Rotational levels of ¹⁴N³⁵Cl up to J = 80

For the ³Σ⁻ state of ¹⁴N³⁵Cl, with electron spin ignored, let ρ = r/(1.626 Å) > 0 be the scaled bond length and z = 1 − 1/ρ. At rotational quantum number J, in cm⁻¹,

H_J = 0.6377(−d²/dρ² + J(J + 1)/ρ²) + V, V = 262100z² − 281000z³ − 163000z⁴ − 581000z⁵ + 4800000z⁶.

The constant B = 0.6377 belongs to the reduced mass 9.999 u. V was fitted to CCSD(T)/def2-TZVPP energies from 1.40 to 2.00 Å (rms error 5 cm⁻¹ about its unrounded minimum) and made to keep a single well outside that range; the rounded numbers define H_J.

Bound the lowest eigenvalue E(J) for J ≤ 80, and the rotational constant B₀ = 0.6377⟨1/ρ²⟩ of the J = 0 state. All claims are about this model, not about experiment.

Bounds, including the coefficients of linear ones, the range of B₀'s percentage change and any figure marked "at least", are rounded outwards (lower ones down, upper ones up). Gaps and percentages come from the printed numbers.

By Sturm's theorem V ≥ 186700(z − 0.00034)² − 0.08 for all z < 1. The right side is Kratzer's potential, 186700/ρ² − 373273/ρ + 186573. Its 1/ρ² term joins the centrifugal one, leaving a Coulomb problem at any J. With g = 186700/0.6377 = 292770.895 and n = ½ + √(g + (J + ½)²),

E(J) ≥ 186700·0.99966²·(1 − g/n²) − 0.08.

At J = 0, n = 541.583307 and E ≥ 344.4; at J = 80, n = 547.538523 and E ≥ 4373.3. The curve 185000z², also under V and with its own g = 290105.065, gives a lower bound β on the next level when n is raised by 1.

Trial functions ρ^p exp(−bρ) have rational moments. For J = 0 take p = 639.8 and b = 638, so that (1279.6 − k)⟨zᵏ⁺¹⟩ = (3.6 − 2k)⟨zᵏ⟩ + k⟨zᵏ⁻¹⟩ and ⟨z⟩ = 0.00281, ⟨z²⟩ = 0.000785626, ⟨z³⟩ = 4.158×10⁻⁶, ⟨z⁴⟩ = 1.84×10⁻⁶, ⟨z⁵⟩ = 6.70×10⁻⁹ and ⟨z⁶⟩ = 7.18×10⁻⁹. The kinetic energy is 0.6377·638²/1278.6 = 203.013 and ⟨V⟩ = 205.913 − 1.168 − 0.300 − 0.004 + 0.034. The sum ε, rounded up below, is an upper bound, and with the variance σ² Temple's lower bound is ε − σ²/(β − ε).

J | Kratzer's bound | p | b | ε | σ² | β | Temple's bound
0 | 344.4 | 639.8 | 638 | 407.49 | 235 | 1026.2 | 407.10
20 | 610.9 | 639.5 | 637 | 673.75 | 234 | 1291.5 | 673.36
40 | 1380.8 | 637.4 | 633 | 1444.04 | 234 | 2057.6 | 1443.65
60 | 2641.6 | 633.5 | 626 | 2709.26 | 235 | 3312.1 | 2708.86
80 | 4373.3 | 627.8 | 616 | 4454.26 | 238 | 5034.8 | 4453.84

At J = 80 the gap between the bounds, relative to the rotational energy 4047, is 2.0% with Kratzer's curve (200 ms) and 0.010% with Temple's (60 ms, given β). Mixing in the powers ρ^(p−2) to ρ^(p+2) gives [4454.15100, 4454.15128], or 6.9×10⁻⁶% (3 ms, given β, p and b), and with ρ^(p−4) to ρ^(p+4) the gap is 2.5×10⁻⁸% (6 ms). Those nine functions give 407.392356 ≤ E(0) ≤ 407.392357, 673.646395 ≤ E(20) ≤ 673.646396, 1443.939121 ≤ E(40) ≤ 1443.939122, 2709.152488 ≤ E(60) ≤ 2709.152489 and 4454.151237 ≤ E(80) ≤ 4454.151238.

H_J is linear in λ = J(J + 1), so E is a minimum of linear functions and concave in λ. It lies above the chord from λ = 0 to 6480, and below the line given by the J = 0 trial function, whose ⟨1/ρ²⟩ is 1276²/(1279.6·1278.6). For all 81 values of J at once,

407.392 + 0.624499λ ≤ E(J) ≤ 407.49 + 0.634613λ.

At J = 40 (λ = 1640) this reads 1431.57036 ≤ E ≤ 1448.25532. The chord loses 12 there, against 63 for Kratzer's curve.

B₀ is the slope at λ = 0, so it lies between the slopes of the chords on either side. The operator is just as well defined for the unphysical λ = ±¼. Thirteen functions give E ≥ 407.233709106 at λ = −¼, E ≤ 407.392356990 at 0 and E ≥ 407.551004679 at ¼, so 0.63459075 ≤ B₀ ≤ 0.63459154. Zero-point motion thus changes the rotational constant of ¹⁴N³⁵Cl by −0.4876% to −0.4874%. Dunham's first-order estimate, with ω = 2√(0.6377·262100) and a₁ = −281000/262100 − 2, is B + 3B²(1 + a₁)/ω = 0.6346083, too high by at least 1.6×10⁻⁵.

Concavity also makes the rigid rotor E(0) + B₀λ an upper bound. Its certified excess, beside the usual centrifugal estimate (0.6377²/262100)λ², is:

J | excess | estimate
20 | [0.27407, 0.27441] | 0.273693
40 | [4.1820, 4.1834] | 4.17305
60 | [20.8420, 20.8450] | 20.7839
80 | [65.3891, 65.3943] | 65.150

At J = 80 the estimate is too low by at least 0.23.

Gaps and ratios use the printed bounds unless stated. Intermediate decimals and uncertified values are each rounded from full precision.